Driven two-mode Jaynes–Cummings model: which of two sectors lies lower

A doublet (σz = ±1, σ₊ = σ₋† = |↑⟩⟨↓|) couples to untruncated oscillators a and b. In units of a's quantum,
H = a†a + 0.75b†b + 0.5σz + 0.1(abσ₊ + a†b†σ₋) + 0.25(σ₊ + σ₋).
E₁ is the lowest energy among the states that H connects to |0,0,↓⟩ (no quanta in a, none in b), and E₂ the same for |1,0,↓⟩. Enclose E₂ − E₁.

Bounds are rounded outwards (lower ones down, upper ones up), and pivots are rounded down. Gaps come from the printed numbers.

First sector. abσ₊ annihilates |0,0,↓⟩, and σ₊ and a†b†σ₋ alternately generate |0,0,↓⟩, |0,0,↑⟩, |1,1,↓⟩, |1,1,↑⟩, |2,2,↓⟩, …. In this chain d(n) = ⟨n|H|n⟩ and β(n) = ⟨n−1|H|n⟩², counting sites from 0.
|j,j,↓⟩: d(2j) = j + 0.75j − 0.5 = 1.75j − 0.5, β(2j) = 0.01j².
|j,j,↑⟩: d(2j+1) = j + 0.75j + 0.5 = 1.75j + 0.5, β(2j+1) = 0.0625.
Thus d = −0.5, 0.5, 1.25, 2.25, 3, 4, 4.75, 5.75, … and β = 0, 0.0625, 0.01, 0.0625, 0.04, 0.0625, 0.09, 0.0625, ….

Second sector. abσ₊ annihilates |1,0,↓⟩, and σ₊ and a†b†σ₋ alternately generate |1,0,↓⟩, |1,0,↑⟩, |2,1,↓⟩, |2,1,↑⟩, |3,2,↓⟩, ….
|j+1,j,↓⟩: d(2j) = (j+1) + 0.75j − 0.5 = 1.75j + 0.5, β(2j) = 0.01j(j+1).
|j+1,j,↑⟩: d(2j+1) = (j+1) + 0.75j + 0.5 = 1.75j + 1.5, β(2j+1) = 0.0625.
Thus d = 0.5, 1.5, 2.25, 3.25, 4, 5, 5.75, 6.75, … and β = 0, 0.0625, 0.02, 0.0625, 0.06, 0.0625, 0.12, 0.0625, ….

In the first sector, ψ = (20, −5) has Σψ² = 425 and Σdψ² = −200 + 12.5 = −187.5, and the links subtract 2(100√0.0625) ≥ 50, so ⟨H⟩ ≤ (−187.5 − 50)/425 ≤ −0.558. For any weight q > 0, a link can lower the energy by at most qψ(n)² + (β/q)ψ(n−1)², by a completed square. So H ≥ diag R, with R(n) = d(n) − q(n) − β(n+1)/q(n+1) and q(0) = 0. In the second sector, q(2j) = 0.8(j+1) and q(2j+1) = 2.5 give, for n ≥ 1,
R(2j) = 1.75j + 0.5 − 0.8(j+1) − 0.025 = 0.95j − 0.325,
R(2j+1) = 1.75j + 1.5 − 2.5 − 0.0125(j+1) = 1.7375j − 1.0125.
Beyond site 3, R(n) ≥ R(4) = 1.575 ≥ x = 0.439, so there the pivots of H − x, eliminated inwards by p(n) = d(n) − x − β(n+1)/p(n+1), are at least q(n). From q(4) = 2.4, rounding down:
p(3): 2.811 − 0.06/2.4 → 2.786
p(2): 1.811 − 0.0625/2.786 → 1.788
p(1): 1.061 − 0.02/1.788 → 1.049
p(0): 0.061 − 0.0625/1.049 → 0.001
All are positive, so E₂ ≥ 0.439 > −0.558 ≥ E₁.

Conversely, for E₂, ψ = (20, −5) has Σψ² = 425 and Σdψ² = 200 + 37.5 = 237.5, and the links subtract 2(100√0.0625) ≥ 50, so ⟨H⟩ ≤ (237.5 − 50)/425 ≤ 0.442. For E₁, q(2j) = j and q(2j+1) = 1 give
R(2j) = 1.75j − 0.5 − j − 0.0625 = 0.75j − 0.5625,
R(2j+1) = 1.75j + 0.5 − 1 − 0.01(j+1) = 1.74j − 0.51.
Beyond site 3, R(n) ≥ R(4) = 0.9375 ≥ x = −0.561, and from q(4) = 2:
p(3): 2.811 − 0.04/2 → 2.791
p(2): 1.811 − 0.0625/2.791 → 1.788
p(1): 1.061 − 0.01/1.788 → 1.055
p(0): 0.061 − 0.0625/1.055 → 0.001
Hence 0.997 ≤ E₂ − E₁ ≤ 0.442 + 0.561 = 1.003.

With more digits, and the two gaps' sum relative to the splitting of about 1.00:
last site kept | E₁ | E₂ | both gaps/splitting | decided | time
1 | [−0.55955, −0.55901] | [0.44031, 0.44099] | 0.0012 | yes | 5 ms
2 | [−0.559321, −0.559310] | [0.4403857, 0.4403941] | 1.9e-5 | yes | 6 ms
3 | [−0.559313808, −0.559313781] | [0.440386627, 0.440386695] | 9.5e-8 | yes | 7 ms
So 0.999700408 ≤ E₂ − E₁ ≤ 0.999700503 from the last row, against 1 without the coupling. The last row's upper states have ⟨a†a⟩ ≈ 1.68e-4, ⟨b†b⟩ ≈ 1.68e-4 and ⟨σz⟩ ≈ −0.893, against ⟨a†a⟩ ≈ 1.00, ⟨b†b⟩ ≈ 3.39e-4 and ⟨σz⟩ ≈ −0.892 (uncertified).

With the couplings scaled by λ:
λ | E₂ − E₁
0.25 | [0.9999, 1.0000]
0.5 | [0.9999, 1.0000]
0.75 | [0.9998, 0.9999]
1 | [0.9997, 0.9998]
1.25 | [0.9993, 0.9994]
1.5 | [0.9987, 0.9988]
2 | [0.9967, 0.9968]